Two equal rooms joined by two doors

The hard box 0 < x < 10, 0 < y < 9 has a thin hard wall at x = 5, open for 0 < y < 2 and 6 < y < 8. Bound the lowest levels of the continuum −∇².

Bounds, including those on the lowest level's shift, are rounded outwards (lower ones down, upper ones up). Gaps and the shift come from the printed numbers.

Without the wall, the first levels are 181π²/8100 = 0.2205 and 106π²/2025 = 0.51663. With the doors shut, the first is 106π²/2025 = 0.51663. At energy E, the mode sin qy with q = mπ/9 has κ = √(q² − E), and with unit value at the wall and zero at both ends, its slope drops there by D = 2κ coth 5κ.

Weinstein's method lowers the levels by relaxing ψ = 0 on the wall to the single condition ∫gψ dy = 0. Take g = 4 on (2, 2.25), 4 on (2.25, 5.75), 12 on (5.75, 6), 7 on (8, 8.25) and 1 on (8.25, 9), so that G = ∫g sin qy dy = [4 cos(2q) + 8 cos(23q/4) − 12 cos(6q) + 7 cos(8q) − 6 cos(33q/4) − cos(9q)]/q. At E = 0.479:

m | κ | D | G | G²/D ≤
1 | 0.59762i | −7.726 | 16.905 | −36.98
2 | 0.09159 | 0.4276 | 1.029 | 2.48
3 | 0.7859 | 1.573 | −4.326 | 11.90
4 | 1.2127 | 2.425 | −1.384 | 0.79
5 | 1.602 | 3.204 | −0.311 | 0.04
6 | 1.9767 | 3.953 | −5.525 | 7.73
7 | 2.3434 | 4.6868 | 4.9934 | 5.33
8 | 2.7054 | 5.411 | −1.085 | 0.22
9 | 3.0644 | 6.129 | 0.450 | 0.04
10 | 3.4214 | 6.843 | 2.698 | 1.07

The later terms add at most 6.62, for a total of at most −0.76. A negative total means that the constraint removes the one level below E, so λ₁ ≥ 0.479. From above, let ψ solve −∇²ψ = Eψ in each room. Across the doors it is piecewise linear, with 0 at the ends and 3 at 1, 3 at 1.5, 6 at 6.5, 6 at 7 and 5 at 7.5. Its transform is F = [3 sin(q) + 6 sin(3q/2) − 6 sin(2q) − 12 sin(6q) + 12 sin(13q/2) + 2 sin(7q) + 8 sin(15q/2) − 10 sin(8q)]/q². At E = 0.488:

m | κ | D | F | F²D ≤
1 | 0.6051058i | −10.3803 | 6.85234 | −487.4
2 | 0.02474i | 0.3980 | −5.498 | 12.1
3 | 0.78014 | 1.562 | 9.551 | 142.5
4 | 1.209 | 2.418 | 1.050 | 2.7
5 | 1.5994 | 3.199 | 0.194 | 0.2
6 | 1.9745 | 3.949 | 6.515 | 167.7
7 | 2.3415 | 4.683 | −3.356 | 52.8
8 | 2.7037 | 5.407 | 1.795 | 17.5
9 | 3.063 | 6.126 | −0.203 | 0.3
10 | 3.420 | 6.840 | −2.131 | 31.1

The later terms add at most 56.3, for a total of at most −4.2. This has the sign of ∫|∇ψ|² − Eψ², so λ₁ ≤ 0.488. With several functions of each kind the sums become matrices, whose negative eigenvalues count the levels. The first row below starts afresh, with a constant g on each piece of wall and a single hat function in each door, and later rows subdivide these, most finely near the wall's tips. Levels that the first row already fixes to within 0.05% are left out.

functions g, ψ | λ₁ | λ₃ | λ₅ | λ₁'s gap/shift | time
2, 2 | 0.463 to 0.494 | 0.630 to 0.823 | 1.21 to 1.40 | 93% | 0.1 s
9, 8 | 0.4810 to 0.4853 | 0.793 to 0.805 | 1.333 to 1.357 | 13% | 0.2 s
18, 15 | 0.4825 to 0.4837 | 0.7983 to 0.8011 | 1.344 to 1.350 | 3.6% | 0.3 s
35, 32 | 0.483037 to 0.483136 | 0.7996 to 0.8000 | 1.346 to 1.348 | 0.30% | 0.5 s

The shift of λ₁ from the shut room is 0.03349 to 0.03360, and the table divides by the first. This shift is also the splitting from the lowest odd state, since that ignores the doors.